Boundary terms in a cluster bound for the Kondo lattice model on the chain of face-sharing octahedra at n = 1

Spin-½ electrons move on an infinite one-dimensional lattice with sites A, B and C in each cell. Each site i also has a localized spin ½, labelled i′. Each cell's bonds, with the far end's cell offset in brackets, are of two types:
  α (in triangles): A–B, A–C, B–C, with t = 1
  β (between triangles): A–B(1), A–C(1), B–A(1), B–C(1), C–A(1), C–B(1), with t = 0.25
Each site has six bonds.

  H = −Σ_bonds t T_ij + Σ_sites J_K S_i·S_i′,

with T_ij = Σ_σ (c†_iσ c_jσ + h.c.), n_i = n_i↑ + n_i↓ and S_i the spin at i. Here J_K = 4. There is n = 1 electron per site, and e is the ground-state energy per site.

Take the cluster A0 B0 C0 A1, with sites numbered 1 to 4 in that order. Sites are named by position, so B1 is site B of cell 1. Which equalities between the means of equivalent operators raise its lower bound on e most, once the weights of H's own terms are optimized?

Bounds are rounded outwards (lower ones down, upper ones up). Gaps and percentages come from the printed numbers.

Averaging a ground state over the lattice's symmetries keeps its energy and gives equivalent terms equal means. All sites are equivalent. So if a cluster operator h has the same total coefficient, for each type of term, as one cell of H − μ Σ n_i, then 3e − 3μ = ⟨h⟩, which is at least the lowest level λ of h over all sectors of particle number and Sᶻ. Each bound has its own best μ, and a cluster's means refer to a mixture of the lowest states of h with the right density. The cluster has the bonds α 12 13 23, β 24 34. Equal weights give
  h = −(T_12 + T_13 + T_23) − 0.75(T_24 + T_34) + 3(S_1·S_1′ + S_2·S_2′ + S_3·S_3′ + S_4·S_4′) − μ[0.75(n_1 + n_2 + n_3 + n_4)],
and e ≥ −3.30878 at μ ≈ 0.00. The largest sector has 346 states. Some of the means that should agree are (uncertified)
  S_1·S_1′ −0.675, S_2·S_2′ −0.656, S_4·S_4′ −0.710.
The optimized weights, at μ = −0.08, round to
  h = −1.52(T_12 + T_13)/2 − 1.48 T_23 − 1.5(T_24 + T_34)/2 + 0.09 S_1·S_1′ + 11.89(S_2·S_2′ + S_3·S_3′)/2 + 0.02 S_4·S_4′ − 0.02 n_1 + 0.26(n_2 + n_3)/2.
With 0, 1, 2, … electrons the lowest levels are about 0.00, −5.64, −9.43, −9.515, −9.528, −9.503, −9.40, −5.12, 0.48. The proved minimum gives e ≥ [−9.52757 − 0.08 × 3]/3 ≥ −3.25586.

Upper bounds come from trial states. Uncorrelated sites, filled at random so as to minimize just the on-site terms, have energy −3. A Fermi sea among frozen local spins in a doubled cell (hardly any net spin, densities that differ by up to 0.09 on equivalent sites) gives e ≤ −1.57110. Matrix-product states of bond dimension 16, 40 and 100 give e ≤ −3.18423, −3.18872 and −3.18900. A gap is the distance from a lower bound to −3.18900, relative to the energy −3 + 3.18900 = 0.18900 gained over the uncorrelated sites.

If operators F and G are equivalent in the lattice, a multiple of F − G may be added to h, and the best one forces ⟨F⟩ = ⟨G⟩. Below, operators are averaged over the permutations generated by (2 3). We write X_ij = Σ_σ (c†_iσ c_jσ + h.c.) n_i,−σ, S_ij = ½ c†_i σ c_j + h.c. (σ being the Pauli matrices) and R_kij = c†_k↑ c†_k↓ (c_i↓ c_j↑ + c_j↓ c_i↑) + h.c. For the five types of operator whose means disagree most, among simple ones on up to three orbitals, imposing just the most violated relation gives
  S_2′·S_23 − S_2′·S_12, with mean 0.033: e ≥ −3.25376;
  X_23 − X_21, with mean 0.018: e ≥ −3.25455;
  n_2 S_2′·S_3′ − n_1 S_1′·S_2′, with mean 0.013: e ≥ −3.25542;
  n_2 S_1·S_2′ − n_2 S_2′·S_3, with mean 0.012: e ≥ −3.25534;
  S_2′·S_13 − S_1′·S_23, with mean 0.007: e ≥ −3.25568.
Each step below makes such trials and keeps the best, reoptimizing all coefficients. An arrow is a translation, and ~ another symmetry.
step | F | G | their sites | ⟨F⟩, ⟨G⟩ before | both after | lower bound | its rise as a share of the starting gap
1 | S_2′·S_23 | S_2′·S_12 | B0 C0 ~ B0 A0 | 0.043, 0.010 | 0.041 | −3.25376 | 3.1%
2 | S_2′·S_12 | S_1′·S_12 | B0 A0 ~ A0 B0 | 0.041, 0.001 | 0.038 | −3.25021 | 5.3%
3 | n_2 S_1·S_2′ | n_1 S_1′·S_2 | B0 A0 ~ A0 B0 | 0.021, 0.015 | 0.016 | −3.24944 | 1.2%
4 | n_2 S_2′·S_4 | n_4 S_2·S_4′ | B0 A1 ~ A1 B0 | 0.018, 0.014 | 0.014 | −3.24903 | 0.6%
5 | R_213 | R_123 | B0 A0 C0 ~ A0 B0 C0 | 0.026, 0.022 | 0.024 | −3.24890 | 0.2%
6 | S_4′·S_14 | S_1′·S_14 | A1 A0 ~ A0 A1 | 0.046, 0.026 | 0.036 | −3.24887 | 0.04%
7 | X_41 | X_14 | A1 A0 ~ A0 A1 | 0.171, 0.167 | 0.168 | −3.24887 | 0%

At step 3 the largest mismatch, 0.009 between S_2′·S_13 and S_1′·S_23, would have gained 0.00025, against 0.00077 for the one kept.

Optimizing the weights of H's terms imposes 5 relations and gives −3.25586. Whole families (on any orbitals, primed or not), with d_i = n_i↑ n_i↓, P_ij = c†_i↑ c†_i↓ c_j↓ c_j↑ + h.c. and Y_ij = Σ_σ (c†_iσ c_jσ + h.c.)(n_i,−σ − n_j,−σ)², add to that:
family | more relations | lower bound | share of that gap closed
+ S_k·S_ij | 6 | −3.24992 | 8.9%
+ X_ij | 4 | −3.25177 | 6.1%
+ n_k S_i·S_j | 16 | −3.25233 | 5.3%
+ d_k S_i·S_j | 16 | −3.25238 | 5.2%
+ S_i·S_j | 6 | −3.25451 | 2.0%
+ n_i d_j | 4 | −3.25549 | 0.6%
+ d_i d_j | 1 | −3.25550 | 0.5%
+ d_i | 2 | −3.25552 | 0.5%
+ Y_ij | 1 | −3.25577 | 0.1%
+ P_ij | 1 | −3.25581 | 0.1%
+ n_k T_ij | 1 | −3.25581 | 0.1%
+ the families on up to two orbitals together | 20 | −3.24976 | 9.1%
+ the families on up to three orbitals together | 61 | −3.24860 | 11%
The first eight families' largest mismatches at the optimized weights are S_2′·S_23 0.043 against S_2′·S_12 0.010; X_23 0.197 against X_21 0.179; n_2 S_2′·S_3′ −0.038 against n_1 S_1′·S_2′ −0.051; d_1 S_2·S_2′ −0.014 against d_2 S_3·S_3′ −0.019; S_1·S_2′ 0.030 against S_2·S_3′ 0.024; n_1 d_2 0.027 against n_2 d_1 0.020; d_1 d_2 0.0004 against d_2 d_3 0.00002; d_2 0.040 against d_4 0.034.
The families d_k T_ij, n_i n_j and R_kij, with three relations in all, gain next to nothing alone and have no row. The last row took 3 s from a warm start, and the seven chosen relations reach 96% of its gain over their starting point.

The gap 0.05960 of the best bound splits among the terms of H by the difference of their uncertified means:
term | coefficient per site | mean in the bound | in the best trial state | part of the gap
S_i·S_i′ | 4 | −0.68995 | −0.70262 | −0.051
T_ij on α bonds | −1 | 0.33183 | 0.34106 | −0.009
T_ij on β bonds | −0.5 | 0.31396 | 0.07494 | 0.120

Result: −3.24860 ≤ e ≤ −3.18900, a gap of 32%. The lower bound comes from adding the families on up to three orbitals together, by a separate certificate that is not shown.